Is there a gap in a qubit chain with the move 0001 ↔ 0010 ↔ 0100?

Each site of an infinite chain has the states |0⟩, |1⟩, and H = Σhᵢ, where hᵢ acts on 4 consecutive sites as P₁ + 2P₂, with orthogonal projectors on
P₁: |0001⟩ − |0010⟩ − |0100⟩
P₂: the span of |0101⟩, |0111⟩
Bound Δ, the infimum of the positive spectrum over all finite defects and domain walls between zero-energy states.

All bounds are rounded outwards (lower ones down, upper ones up). The percentage width comes from the printed bounds, as does the percentage after “at least”, which is rounded down.

The moves conserve the count N(1). Up to period 3, the repeating patterns on which no term acts are 0, 1 and 011.

Upper bounds. H maps a finite defect in such patterns only to other shapes and positions of it, and any positive level among these is at least Δ (z is the Bloch phase per step, tried at ±1). A search of hundreds of defects for low levels gave these examples:
- …111 000 111…, …111 0010 111… and …111 0100 111… form a closed class, which stays in place. On it 3H = [[7,−1,−1], [−1,13,1], [−1,1,7]]. Here the lowest level is 2.
- …000 1 000… only hops, in steps of 2. On it 3H = 3 − z − z⁻¹. At z = 1 this is 1/3.
- …111 000111 000…, …111 001011 000… and …111 010011 000… form a closed class, which stays in place. On it 3H = [[7,−1,−1], [−1,7,1], [−1,1,1]]. Here the lowest level is (9 − √57)/6 ≤ 0.2417.
- …101101 01 000… reaches more than 1000 shapes. Keeping 3, 10, 40, 200, 1000 of them, always adding the narrowest neighbour (widths up to 4, 6, 10, 21, 46), and minimizing ⟨H²⟩/⟨H⟩, which ignores zero modes, gives Δ ≤ 1.25, 0.176, 0.1503, 0.1489, 0.1489.

On 5 sites, h₁+h₂ splits the strings on which it acts into connected classes:
00001 00010 00100 01000: [[1,−1,−1,0], [−1,2,0,−1], [−1,0,2,1], [0,−1,1,1]]/3, eigenvalues 0 (×2), 1 (×2)
00011 00101 01001: [[1,−1,−1], [−1,7,1], [−1,1,1]]/3, characteristic polynomial x(3x² − 9x + 4), eigenvalues 0, (9 − √33)/6, (9 + √33)/6
00111 (and 6 more with this spectrum): 2
10001 10010 10100: [[1,−1,−1], [−1,1,1], [−1,1,1]]/3, eigenvalues 0 (×2), 1

On 7 sites, h₁+h₂+h₃+h₄ has these lowest classes:
the 13 strings connected to 0000011: eigenvalues 0, 0.127, 0.168, 0.257, 0.676, …
0000111 0001011 0001101 0010011 0010101 0100011 0100101 0101001: [[7,−1,0,−1,0,0,0,0], [−1,8,0,0,0,−1,0,0], [0,0,1,0,−1,0,−1,0], [−1,0,0,2,0,1,0,0], [0,0,−1,0,13,0,1,0], [0,−1,0,1,0,2,−1,−1], [0,0,−1,0,1,−1,8,1], [0,0,0,0,0,−1,1,7]]/3, characteristic polynomial 81x⁸ − 1296x⁷ + 8460x⁶ − 29052x⁵ + 56235x⁴ − 60840x³ + 34256x² − 8752x + 800, eigenvalues 0.226, 0.283, 0.862, 2.13, …
0001110 0010110 0100110 (and 1 more with this spectrum): [[7,−1,−1], [−1,7,1], [−1,1,1]]/3, characteristic polynomial (x − 2)(3x² − 9x + 2), eigenvalues (9 − √57)/6, 2, (9 + √57)/6
1000011 1000101 1000110 1001001 1001010 1010001 1010010 1010100: [[1,−1,0,−1,0,0,0,0], [−1,8,0,0,0,−1,0,0], [0,0,1,0,−1,0,−1,0], [−1,0,0,2,0,1,0,0], [0,0,−1,0,7,0,1,0], [0,−1,0,1,0,2,−1,−1], [0,0,−1,0,1,−1,2,1], [0,0,0,0,0,−1,1,7]]/3, characteristic polynomial x(81x⁷ − 810x⁶ + 3168x⁵ − 6120x⁴ + 6099x³ − 3018x² + 644x − 40), eigenvalues 0, 0.101, 0.359, 0.740, 1.09, …

Lower bounds. Let εₘ be the least nonzero level of m consecutive terms with open ends. Terms more than 3 apart commute, so their products are ≥ 0, and ‖h‖ ≤ 2. Squaring the block and adding its translates, as Knabe did, then gives Δ ≥ (mεₘ − 3² × 2)/(m − 3), which no length below makes positive. More flexibly, a semidefinite program makes Σᵢⱼhᵢhⱼ/(m − |i − j|) − γΣhᵢ/m + Y⊗1 − 1⊗Y ≥ 0 on the block, where Y acts on the excited states of m − 1 terms, within each class of strings that they connect. Over all translates Y cancels and only distant products are missing, so H² ≥ γH and Δ ≥ γ.
m | largest matrix | εₘ ≥ | in the class of | unknowns in Y | γ | seconds
4 | 13 | 0.1013 | 1000011 | 63 | fails (≈ −0.35) | 0.09
5 | 22 | 0.0921 | 00000111 | 220 | fails (≈ −0.11) | 0.1
6 | 41 | 0.0921 | 100000111 | 771 | 0.0712 | 2
7 | 67 | 0.0921 | 1100000111 | 2499 | 0.127 | 9
8 | 131 | 0.0921 | 01100000111 | 8388 | 0.1453 | 142
9 | 232 | 0.0921 | 001100000111 | – | not run | 0.4

What mattered at m = 6. Each version of that inequality is limited by a worst block state (uncertified), whose products at distance 0, 1, … add up to about the best γ, in units of its energy. With Y = 0 it has ≈0, ≈0, 65, 4, 1, 30% of its energy on successive terms, whereas Y forces equal shares.
version | % of its energy in the leading parts of h | products by distance | γ
Y = 0 | P₁: 66, P₂: 34 | 1.338, −0.342, 0.213, −1.830, ≈0, ≈0 | none
no products beyond distance 3 | P₁: 77, P₂: 23 | 1.232, −0.285, −0.611, −0.431 | none
full | P₁: 74, P₂: 26 | 1.2575, −0.4189, −0.5192, −0.2838, 0.0235, 0.0121 | 0.0712

So 0.1453 ≤ Δ ≤ 0.1489, a width of 2.4% of the upper bound. The level ε₉ ≤ 0.0922, with ≈0, ≈0, ≈0, ≈0, 21, <1, 50, 15, 14% of its energy on successive terms (averaged over its degenerate states), lies at least 36% below Δ: the ends put it inside the bulk gap.